A ladder of bounds on the lowest ¹Σ⁺, ³Σ⁺, ³Π and ¹Π levels of LiHe³⁺ at R = 0.4 bohr

Two electrons move in the continuum around fixed nuclei: Li and He are a distance R apart, where R = 0.4. In atomic units Ĥ = h₁ + h₂ + 1/r₁₂, with h = −∇²/2 − 3/r_Li − 2/r_He. Energies omit the nuclear repulsion, 6/0.4 = 15. The point group is C∞v, of whose rotations about the z axis only multiples of 45° are used to sort the states. In each of the sectors ¹Σ⁺ (totally symmetric), ³Σ⁺, ³Π (transforming like x) and ¹Π, the levels are E₀ ≤ E₁ ≤ …, with each multiplet counted once. Enclose E₀.

Bounds are rounded outwards (lower ones and ρ down, upper ones up). Percentage gaps come from the printed numbers.

The simplest bound unites the centres. With the hydrogen-like g_A = −∇²/2 − 5/r_A, h = (3/5)g_Li + (2/5)g_He, so dropping the repulsion and filling each g's shells gives at least −25 for singlets (1s²) and −15.625 for triplets (1s 2s). The states of h below −0.65 are counted by the eigenvalues above 1 of its Birman–Schwinger kernel. Expanding that in 1300 Sturmians, with a bound on the rest, shows that eigenvalue number 31 is at most 0.899, so there are only 30: 10×σ + 6×π + 3×δ + φ. Gaussian orbitals |i⟩ approximate those, and 5×σ + 3×π + δ more allow for correlation. Bounds on their residuals prove h ≥ Σ eᵢ|i⟩⟨i| − 0.65(1 − P), where P projects on all 43. These are the main ones used below, with their radius about the centre of charge, their mean inverse distance from each kind of centre (which shows where they sit) and their e:

orbital | √⟨r²⟩ | ⟨1/r_Li⟩ | ⟨1/r_He⟩ | e
1σ | 0.460 | 3.35 | 2.77 | −9.220
2σ | 0.975 | 1.50 | 1.59 | −3.505
1π | 1.16 | 1.15 | 1.12 | −2.970
3σ | 1.51 | 1.01 | 0.92 | −2.665
4σ | 2.5 | 0.62 | 0.64 | −1.490
5σ | 2.2 | 0.57 | 0.57 | −1.407
2π | 2.2 | 0.56 | 0.56 | −1.397
3π | 2.8 | 0.53 | 0.52 | −1.343
4π | 4.5 | 0.31 | 0.32 | −0.785

¹Σ⁺ has 15·16/2 (σ⊗σ) + 9·10/2 (π⊗π) + 4·5/2 (δ⊗δ) + 1·2/2 (φ⊗φ) = 176 configurations. ³Σ⁺ has 15·14/2 (σ⊗σ) + 9·8/2 (π⊗π) + 4·3/2 (δ⊗δ) = 147 configurations. ³Π has 15·9 (σ⊗π) + 9·4 (π⊗δ) + 4·1 (δ⊗φ) = 175 configurations. ¹Π has 15·9 (σ⊗π) + 9·4 (π⊗δ) + 4·1 (δ⊗φ) = 175 configurations. Without repulsion a configuration has its bare energy, the sum of its e. A state with an electron outside P is only known to lie above −9.220 − 0.65 = −9.870, a ceiling on every bound from these orbitals. Bazley's projection restores part of the repulsion: by Cauchy–Schwarz, 1/r₁₂ is at least the operator that is (Q r₁₂ Q)⁻¹ on a set Q of configurations and 0 elsewhere, so that replacement lowers every level.

Alone in Q, a configuration is lifted by 1/⟨r₁₂⟩, which is less than its true ⟨1/r₁₂⟩, while the others stay at their bare energies. The lowest few are:

sector | configuration | bare | ⟨r₁₂⟩ | bare + 1/⟨r₁₂⟩ | ⟨1/r₁₂⟩
¹Σ⁺ | (1σ)² | −9.220 − 9.220 = −18.440 | 0.5859 | −16.73 | 2.28
¹Σ⁺ | 1σ 2σ | −9.220 − 3.505 = −12.725 | 0.9049 | −11.62 | 1.54
¹Σ⁺ | 1σ 3σ | −9.220 − 2.665 = −11.885 | 1.454 | −11.20 | 0.962
¹Σ⁺ | 1σ 4σ | −9.220 − 1.490 = −10.710 | 2.363 | −10.29 | 0.613
³Σ⁺ | 1σ 2σ | −9.220 − 3.505 = −12.725 | 1.059 | −11.78 | 1.13
³Σ⁺ | 1σ 3σ | −9.220 − 2.665 = −11.885 | 1.480 | −11.21 | 0.789
³Σ⁺ | 1σ 4σ | −9.220 − 1.490 = −10.710 | 2.380 | −10.29 | 0.534
³Σ⁺ | 1σ 5σ | −9.220 − 1.407 = −10.627 | 2.107 | −10.15 | 0.562
³Π | 1σ 1π | −9.220 − 2.970 = −12.190 | 1.190 | −11.35 | 1.00
³Π | 1σ 2π | −9.220 − 1.397 = −10.617 | 2.126 | −10.15 | 0.556
³Π | 1σ 3π | −9.220 − 1.343 = −10.563 | 2.635 | −10.18 | 0.487
³Π | 1σ 4π | −9.220 − 0.785 = −10.005 | 4.202 | −9.77 | 0.312
¹Π | 1σ 1π | −9.220 − 2.970 = −12.190 | 1.094 | −11.28 | 1.21
¹Π | 1σ 2π | −9.220 − 1.397 = −10.617 | 2.124 | −10.15 | 0.563
¹Π | 1σ 3π | −9.220 − 1.343 = −10.563 | 2.619 | −10.18 | 0.538
¹Π | 1σ 4π | −9.220 − 0.785 = −10.005 | 4.202 | −9.77 | 0.316

With Q made of all configurations of the lowest orbitals (26 s in all), each sector's first two levels are bounded as follows:

orbitals | size of Q in ¹Σ⁺ | E₀ ≥ | E₁ ≥ | size of Q in ³Σ⁺ | E₀ ≥ | E₁ ≥ | size of Q in ³Π | E₀ ≥ | E₁ ≥ | size of Q in ¹Π | E₀ ≥ | E₁ ≥
1 | 1 | −16.734 | −12.725 | 0 | −12.725 | −11.885 | 0 | −12.190 | −10.617 | 0 | −12.190 | −10.617
2 | 3 | −16.719 | −11.885 | 1 | −11.885 | −11.781 | 0 | −12.190 | −10.617 | 0 | −12.190 | −10.617
4 | 4 | −16.710 | −11.885 | 1 | −11.885 | −11.781 | 2 | −11.350 | −10.617 | 2 | −11.276 | −10.617
5 | 7 | −16.668 | −11.618 | 3 | −11.768 | −11.209 | 3 | −11.342 | −10.617 | 3 | −11.276 | −10.617
7 | 16 | −16.663 | −11.578 | 10 | −11.745 | −11.207 | 5 | −11.341 | −10.617 | 5 | −11.275 | −10.617
13 | 22 | −16.659 | −11.575 | 13 | −11.744 | −11.205 | 18 | −11.317 | −10.160 | 18 | −11.242 | −10.146
18 | 47 | −16.647 | −11.563 | 34 | −11.735 | −11.188 | 36 | −11.315 | −10.158 | 36 | −11.241 | −10.145
30 | 83 | −16.641 | −11.562 | 63 | −11.734 | −11.182 | 81 | −11.308 | −10.148 | 81 | −11.231 | −10.135
36 | 117 | −16.586 | −11.518 | 93 | −11.705 | −11.158 | 116 | −11.280 | −10.135 | 116 | −11.189 | −10.134
43 | 176 | −16.392 | −11.426 | 147 | −11.661 | −11.139 | 175 | −11.250 | −10.123 | 175 | −11.140 | −10.121

For a normalized ψ of K symmetrized correlated Gaussians, λ = ⟨Ĥ⟩ is an upper bound and r = (Ĥ − λ)ψ is the residual. If λ < ρ ≤ E₁, then (Ĥ − E₀)(Ĥ − ρ) ≥ 0, which gives Temple's E₀ ≥ λ − ‖r‖²/(ρ − λ). Even with half its kinetic energy, h is certified to stay above −14.6. So with T the electrons' kinetic energy and any s > 0, Ĥ + c ≥ (T + s)/2 for c = 29.2 + s/2. Dividing the product by Ĥ + c discounts the residual's short wavelengths, and gives the weighted bound E₀ ≥ λ − μ(ρ + c)/(ρ − λ) for a certified μ ≥ 2⟨r|(T + s)⁻¹|r⟩. Both norms are rounded up far enough to cover the rounding of λ.

¹Σ⁺ has ρ = −11.426, s = 10 and c = 34.2:

K | λ | ‖r‖² | μ | Temple's bound | weighted bound | seconds
4 | −16.181 | 40.0 | 0.213 | −24.60 | −17.202 | 0.2
8 | −16.249 | 22.3 | 0.0697 | −20.88 | −16.579 | 0.4
16 | −16.2764 | 15.1 | 0.0134 | −19.39 | −16.3394 | 0.8
32 | −16.28124 | 5.41 | 0.00165 | −17.40 | −16.28898 | 1.8
64 | −16.281826 | 1.86 | 0.000126 | −16.665 | −16.282417 | 4.5
128 | −16.2818700 | 0.779 | 8.88×10⁻⁶ | −16.443 | −16.2819117 | 12
256 | −16.28187284 | 0.440 | 8.92×10⁻⁷ | −16.3725 | −16.28187703 | 33

In the last row ρ − λ = 4.85587284, so the weighted bound subtracts 8.92×10⁻⁷·22.774/4.85587284 ≤ 0.00000419.

³Σ⁺ has ρ = −11.139, s = 10 and c = 34.2:

K | λ | ‖r‖² | μ | Temple's bound | weighted bound | seconds
4 | −11.091 | 25.2 | 0.122 | no bound | no bound | 0.2
8 | −11.528 | 31.5 | 0.227 | −92.6 | −24.986 | 0.4
16 | −11.625 | 19.1 | 0.0498 | −51.0 | −13.989 | 1
32 | −11.645 | 8.07 | 0.00708 | −27.6 | −11.968 | 1.7
64 | −11.6483 | 3.67 | 0.000779 | −18.86 | −11.6836 | 3.4
128 | −11.64867 | 1.27 | 7.42×10⁻⁵ | −14.15 | −11.65203 | 8.8
256 | −11.648696 | 0.593 | 1.12×10⁻⁵ | −12.82 | −11.649203 | 29

In the last row ρ − λ = 0.509696, so the weighted bound subtracts 1.12×10⁻⁵·23.061/0.509696 ≤ 0.000507.

³Π has ρ = −10.123, s = 10 and c = 34.2 (its Gaussians also reach ³Φ, which Bazley's bound puts above −9.870):

K | λ | ‖r‖² | μ | Temple's bound | weighted bound | seconds
4 | −11.101 | 30.6 | 0.266 | −42.4 | −17.650 | 0.3
8 | −11.211 | 15.1 | 0.0538 | −25.1 | −12.402 | 0.6
16 | −11.236 | 9.11 | 0.0102 | −19.43 | −11.457 | 1.3
32 | −11.2402 | 3.16 | 0.00107 | −14.07 | −11.2633 | 2.9
64 | −11.24062 | 1.43 | 0.000171 | −12.53 | −11.24431 | 6.5
128 | −11.240685 | 0.790 | 3.50×10⁻⁵ | −11.948 | −11.241439 | 17
256 | −11.240694 | 0.548 | 9.86×10⁻⁶ | −11.731 | −11.240907 | 59

In the last row ρ − λ = 1.117694, so the weighted bound subtracts 9.86×10⁻⁶·24.077/1.117694 ≤ 0.000213.

¹Π has ρ = −10.121, s = 10 and c = 34.2 (its Gaussians also reach ¹Φ, which Bazley's bound puts above −9.870):

K | λ | ‖r‖² | μ | Temple's bound | weighted bound | seconds
4 | −10.974 | 31.5 | 0.272 | −48.0 | −18.653 | 0.2
8 | −11.083 | 15.4 | 0.0561 | −27.1 | −12.488 | 0.5
16 | −11.109 | 9.37 | 0.0111 | −20.60 | −11.380 | 1.2
32 | −11.1137 | 4.13 | 0.00130 | −15.28 | −11.1453 | 2.8
64 | −11.11421 | 1.53 | 0.000218 | −12.66 | −11.11950 | 6.5
128 | −11.11428 | 1.02 | 4.54×10⁻⁵ | −12.15 | −11.11539 | 18
256 | −11.114294 | 0.582 | 1.19×10⁻⁵ | −11.701 | −11.114583 | 58

In the last row ρ − λ = 0.993294, so the weighted bound subtracts 1.19×10⁻⁵·24.079/0.993294 ≤ 0.000289.

Here are the lower bounds together. In brackets is each one's gap to the best upper bound, relative to the ionization energy (the ion's ground energy, from a separate trial function, less this level's upper bound: −9.219 + 16.281 = 7.062 for ¹Σ⁺, −9.219 + 11.648 = 2.429 for ³Σ⁺, −9.219 + 11.240 = 2.021 for ³Π, −9.219 + 11.114 = 1.895 for ¹Π).

method | ¹Σ⁺ | ³Σ⁺ | ³Π | ¹Π
united centres | −25 (123%) | −15.625 (164%) | −15.625 (217%) | −25 (733%)
bare | −18.440 (31%) | −12.725 (44%) | −12.190 (47%) | −12.190 (57%)
Bazley, one configuration | −16.734 (6.4%) | −11.885 (9.7%) | −11.350 (5.4%) | −11.276 (8.5%)
Bazley, 43 orbitals | −16.392 (1.6%) | −11.661 (0.51%) | −11.250 (0.46%) | −11.140 (1.4%)
Temple | −16.3725 (1.3%) | −12.82 (48%) | −11.731 (24%) | −11.701 (31%)
weighted | −16.28187703 (0.000059%) | −11.649203 (0.021%) | −11.240907 (0.011%) | −11.114583 (0.015%)
E₀ ∈ | [−16.28187703, −16.28187284] | [−11.649203, −11.648696] | [−11.240907, −11.240694] | [−11.114583, −11.114294]

³Σ⁺ − ¹Σ⁺ is in [4.63266984, 4.63318103], and the first row whose bound on ³Σ⁺ proves that order is "united centres". ³Π − ¹Σ⁺ is in [5.04096584, 5.04118303], and the first row whose bound on ³Π proves that order is "united centres". ¹Π − ¹Σ⁺ is in [5.16728984, 5.16758303], and the first row whose bound on ¹Π proves that order is "bare". Adding 15 for the centres puts ¹Σ⁺ above −1.282, at least 5.940 above separated ground-state Li⁺ + He²⁺ (at most −(3 − 5/16)² ≤ −7.222, by a screened 1s² trial function). Adding 15 for the centres puts ³Σ⁺ above 3.350, at least 9.850 above separated ground-state Li²⁺ + He⁺ (−9/2 − 2 = −6.5). The lowest triplet is ³Σ⁺, as the same methods give ³Π ≥ −11.240907, ³Δ ≥ −10.110 and at least −9.870 in every other sector. The last trial functions have these means, which are not bounds (Σ runs over the electrons, and equivalent centres are averaged):

state | kinetic energy | r₁₂ | 1/r₁₂ | Σ1/r_Li | Σ1/r_He
¹Σ⁺ | 11.299 | 0.646 | 2.040 | 6.315 | 5.338
³Σ⁺ | 9.478 | 1.18 | 1.018 | 4.626 | 4.133
³Π | 8.290 | 1.35 | 0.888 | 4.317 | 3.734
¹Π | 8.150 | 1.37 | 0.942 | 4.278 | 3.686